Anharmonic zero-point energy of the dibromochloromethyl radical

In dimensionless normal coordinates q ∈ ℝ⁶, without rotational and Coriolis terms, model the dibromochloromethyl radical (SMILES Cl[C](Br)Br) by H = Σωᵢ(pᵢ² + qᵢ²)/2 + V₃ + V₄ + 0.5Σqᵢ⁶, with pᵢ = −i∂ᵢ. In cm⁻¹, ω₁ = 834 (C–Cl stretch), ω₂ = 756 (C–Br stretch), ω₃ = 360 (C–Br stretch), ω₄ = 273 (bend), ω₅ = 209 (bend) and ω₆ = 173 (bend), and

V₃ = −41q₁³ − 53q₁²q₃ + 67q₁q₂² − 21q₁q₃q₄ + 17q₁q₃q₆ + 12q₁q₄² + 6.7q₁q₅² − 62q₂²q₃ − 7.8q₂²q₆ − 26q₂q₃q₅ − 39q₃²q₄ − 7.5q₃²q₆ + 45q₃q₄² − 5.8q₃q₅² − 16q₄³,
V₄ = 3.2q₁⁴ + 5.1q₁³q₃ + 0.31q₁²q₂² + 0.62q₁²q₃² − 6.3q₁²q₄² − 2.6q₁²q₅² − 12q₁q₂²q₃ + 1.5q₂⁴ + 4.2q₂²q₃² − 4q₂²q₄² + 0.68q₂²q₅² − 1.5(q₂²q₆² + q₃²q₄²) − 0.12q₃⁴ − 0.35q₄⁴ + 0.71q₄²q₅² + 0.3q₄²q₆² + 0.064q₅⁴ + 0.092q₆⁴.

These are the leading terms, rounded, of a fit to B3LYP/def2-TZVPP gradients, and the sextic wall is added by hand. Bound the lowest eigenvalue E. All claims are about this model, not about experiment.

Bounds, including any figure marked "at least", are rounded outwards (lower ones down, upper ones up), and the threshold for t is rounded up. Widths and percentages come from the printed numbers.

The wall is needed. Without it, the potential along q = t(0, 0, 0, 1, 0, 0) is 136.5t² − 16t³ − 0.35t⁴, negative beyond t = 7.35, so a wave packet moved out there has arbitrarily low energy.

The harmonic ground state has energy 1302.5, plus ¾(3.2 + 1.5 − 0.12 − 0.35 + 0.064 + 0.092) + ¼(0.31 + 0.62 − 6.3 − 2.6 + 4.2 − 4 + 0.68 − 3 + 0.71 + 0.3) = 1.0195 from V₄ and 5.625 from the wall. So E ≤ 1309.1445. At second order, V₃'s mean slopes lower this by 18.65²/1668 + 37.9²/720 + 43.5²/546 + 7.65²/346 = 5.838, and its three-quantum states by 3.216 (0.559 from q₃q₄²). The result, 1300.091, is no bound.

For polynomials Wᵢ(q), ‖(∂ᵢ + Wᵢ)ψ‖² ≥ 0 says that pᵢ² ≥ ∂ᵢWᵢ − Wᵢ². So E ≥ L if the potential plus Σωᵢ(∂ᵢWᵢ − Wᵢ²)/2 − L is a sum of squares. A semidefinite program finds W and Gram matrices of sizes 50 and 34, which are then made exact and checked. The slack is the distance from L to the best upper bound, 1299.92, relative to the 9.22 by which the harmonic state lies above that.

terms in Wᵢ | coefficients | L | slack | time
linear | 24 | 1066.0 | 2540% | 1.3 s
linear, and qᵢ², qᵢ³ | 34 | 1158.5 | 1530% | 900 ms
any quadratic (without qᵢ³) | 92 | 1281.6 | 199% | 1.0 s
cubic in qᵢ and one other mode | 132 | 1281.6 | 199% | 1.1 s
any cubic | 268 | 1297.3 | 28% | 3.2 s

Ritz's method gives E ≤ 1303.26 with up to 2 quanta (28 states), 1300.00 with up to 4 quanta (210 states), 1299.94 with up to 6 quanta (924 states) and 1299.92 with up to 10 quanta (8008 states).

The last certificate's largest terms are

W₁ ≈ q₁ − 0.052q₁q₃ − 0.049q₁² + 0.027q₂²
W₂ ≈ 1.003q₂ − 0.065q₂q₃ + 0.058q₁q₂ − 0.018q₃q₅
W₃ ≈ 0.99q₃ − 0.091 − 0.077q₃q₄ + 0.044q₄²
W₄ ≈ 0.988q₄ − 0.114 + 0.108q₃q₄ − 0.058q₄²
W₅ ≈ 1.003q₅ − 0.029q₂q₃ − 0.017q₃q₅ + 0.014q₁q₂q₃
W₆ ≈ 1.007q₆ − 0.037 + 0.019q₁q₃ − 0.01q₃²

To first order, 45q₃q₄² calls for 2·45/906 = 0.099 as the coefficient of q₃q₄ in W₄; the optimum has 0.11. The dual program is a relaxation: it minimizes the energy over moments of q that obey just these inequalities. The next table gives the fall in L when one Wᵢ alone is kept linear, and uncertified moments for linear W / cubic W / the best Ritz state.

mode | loss | ⟨q⟩ | ⟨q²⟩ | ⟨q⁴⟩
1 (834) | 34 | −0.019 / 0.022 / 0.021 | 0.576 / 0.505 / 0.503 | 3.61 / 0.75 / 0.76
2 (756) | 7.7 | 0 | 0.566 / 0.502 / 0.500 | 4.20 / 0.75 / 0.75
3 (360) | 22 | −0.014 / 0.096 / 0.095 | 0.922 / 0.525 / 0.519 | 6.14 / 0.83 / 0.80
4 (273) | 17 | 0.190 / 0.173 / 0.169 | 0.867 / 0.557 / 0.549 | 7.43 / 0.97 / 0.93
5 (209) | 0.53 | 0 | 0.531 / 0.495 / 0.491 | 1.65 / 0.73 / 0.71
6 (173) | 0.57 | 0.057 / 0.043 / 0.042 | 0.539 / 0.494 / 0.489 | 0.84 / 0.73 / 0.71

Of the first row's slack, the second row (one-mode terms) removes 40%, and the fourth (those and pairs of modes) 92%. For this model of the dibromochloromethyl radical, 1297.3 ≤ E ≤ 1299.92, a width of 0.20% of E. The harmonic value 1302.5 is too high by at least 2.5, and the second-order one is too high by at least 0.16. With the wall raised from 0.5, the same methods give [1304.5, 1310.8] (width 6.3) at 1.5 and [1326, 1342] (width 16) at 5.

Gaps and ratios use the printed bounds unless stated. Intermediate decimals and uncertified values are each rounded from full precision, but the second-order result uses the printed terms. The final lower bound is the row 'any cubic', and needs its whole certificate, not just the terms printed.